Entropy of a four-state model with exclusions up to second neighbours on the square lattice

Each site of the infinite square lattice is in one of the states a, b, c, d. Horizontal, vertical and diagonal neighbours may not form the pairs bb, bd, cc, cd or dd, in either order. All allowed configurations have weight 1. Bound κ = lim Z^(1/N), where Z sums these weights on a rectangle of N sites with free boundaries. The entropy per site is ln κ.

Bounds are rounded outwards (lower ones down, upper ones up). Gaps and percentages come from the printed numbers.

Let λₙ and μₙ be the growth factors of Z per row on an open strip and on a cylinder, with rows of n sites. Building Z column by column instead uses a matrix S that is symmetric, because the weights are mirror symmetric. Rayleigh's principle for S, with half of a strip as trial vector, gives κ^(n−m) ≥ λₙ/λₘ for odd m < n, and tr Sⁿ gives κⁿ ≤ μₙ for even n (Calkin–Wilf).

Each growth factor is the top eigenvalue of a transfer matrix T. Rows equivalent under spatial symmetry or exchanging b with c form one class, as do those joined by a slash, which continue alike. Entry (i, j) sums the weights of all rows of class j that can follow one of class i. Rows that are forbidden, or that nothing can follow, are left out.

Strip of 1, on a, b, d: T = [1 2 1; 1 1 0; 1 0 0] has the characteristic factor x² − 3x + 1, so λ₁ = (3 + √5)/2 ≈ 2.6180.
Strip of 2, on aa, ab, ad/bc: T = [1 4 4; 1 2 0; 1 0 0], so λ₂ = 4. Closing it changes nothing, so μ₂ = λ₂.
Strip of 3, on aaa, aab, aad, aba/bab, abc/bad, ada/bcb/dad, bac: T = [1 4 2 4 8 4 2; 1 3 1 2 2 0 1; 1 2 1 0 0 0 0; 1 2 0 2 0 0 0; 1 1 0 0 0 0 0; 1 0 0 0 0 0 0; 1 2 0 0 0 0 1] has the characteristic factor x³ − 10x² + 17x − 4, so λ₃ ≈ 7.9164.
Cylinder of 3, on aaa, aab, aad/abc: T = [1 6 9; 1 3 0; 1 0 0] has the characteristic factor x² − 7x + 9, so μ₃ = (7 + √13)/2 ≈ 5.3028.
Strip of 4, on aaaa, aaab, aaad, aaba, aabc, aada, abab/baab, abac, abad/baad/babc, abca, abcb/adab/bacb, adad/bcad/bcbc/daad, baac: T = [1 4 2 4 4 2 6 4 12 2 12 9 2; 1 3 1 3 2 1 3 2 3 1 3 0 1; 1 2 1 2 2 1 0 0 0 0 0 0 0; 1 3 1 2 1 0 3 1 3 0 0 0 1; 1 2 1 1 1 0 0 0 0 0 0 0 0; 1 2 1 0 0 0 0 0 0 0 0 0 0; 1 2 0 2 0 0 3 0 0 0 0 0 0; 1 2 0 1 0 0 0 1 0 0 0 0 1; 1 1 0 1 0 0 0 0 0 0 0 0 0; 1 2 0 0 0 0 0 0 0 0 0 0 1; 1 1 0 0 0 0 0 0 0 0 0 0 0; 1 0 0 0 0 0 0 0 0 0 0 0 0; 1 2 0 2 0 0 0 2 0 1 0 0 1] maps (287, 151, 79, 119, 62, 49, 78, 62, 41, 49, 32, 21, 79) to (3908, 2054, 1079, 1617, 849, 668, 1061, 849, 557, 668, 438, 287, 1079), so 557/41 ≤ λ₄ ≤ 849/62. Numerically, λ₄ ≈ 13.618.
Cylinder of 4, on aaaa, aaab, aaad, aabc, abab, abac, abad/abcb, adad/bcbc: T = [1 8 4 8 4 4 16 4; 1 5 1 2 2 1 2 0; 1 2 1 0 0 0 0 0; 1 2 0 1 0 0 0 0; 1 4 0 0 2 0 0 0; 1 2 0 0 0 1 0 0; 1 1 0 0 0 0 0 0; 1 0 0 0 0 0 0 0] has the characteristic factor x³ − 14x² + 33x − 4, so μ₄ ≈ 11.045.

Each eigenvalue lies between a Rayleigh quotient and the largest ratio (Tv)ᵢ/vᵢ of a positive vector (Collatz–Wielandt), and what follows uses those enclosures unrounded, or the exact values. The table takes the best m, and gives the least gap so far in ln κ over the entropy, Δ ≈ 0.589 per site. The time at n = 5 includes finding μ₅.
n | m | κ ≥ | κ ≤ | gap/Δ | time
2 | 1 | 1.5278 | 2.0000 | 46% | <0.01 s
3 | 1 | 1.7389 | – | 24% | <0.01 s
4 | 1 | 1.7326 | 1.8231 | 8.0% | <0.01 s
5 | 3 | 1.7833 | – | 3.7% | 0.01 s
6 | 3 | 1.7819 | 1.8058 | 2.1% | 0.04 s
7 | 5 | 1.7971 | – | 0.82% | 0.04 s
8 | 5 | 1.7968 | 1.8033 | 0.58% | 2 s
9 | 7 | 1.8011 | – | 0.21% | 1 s

Parity matters here: λ₃/λ₂ = 1.979 exceeds κ and μ₃^(1/3) = 1.744 is below κ. The trial vector may also weight the states a, b, c, d along each side of the strip: (4, 2, 2, 1) lifts √(λ₃/λ₁) from 1.7389 to 1.8001, and (2, 1, 1, 0) lifts √(λ₅/λ₃) from 1.7833 to 1.8022.

Altogether 1.8022 ≤ κ ≤ 1.8033, so 0.58900 ≤ ln κ ≤ 0.58962. Averaging each interaction independently, like Pauling, gives κ ≈ 4 × (9/16)² × 81/256 = 0.40045, whose logarithm lies 255% of Δ below the lower bound.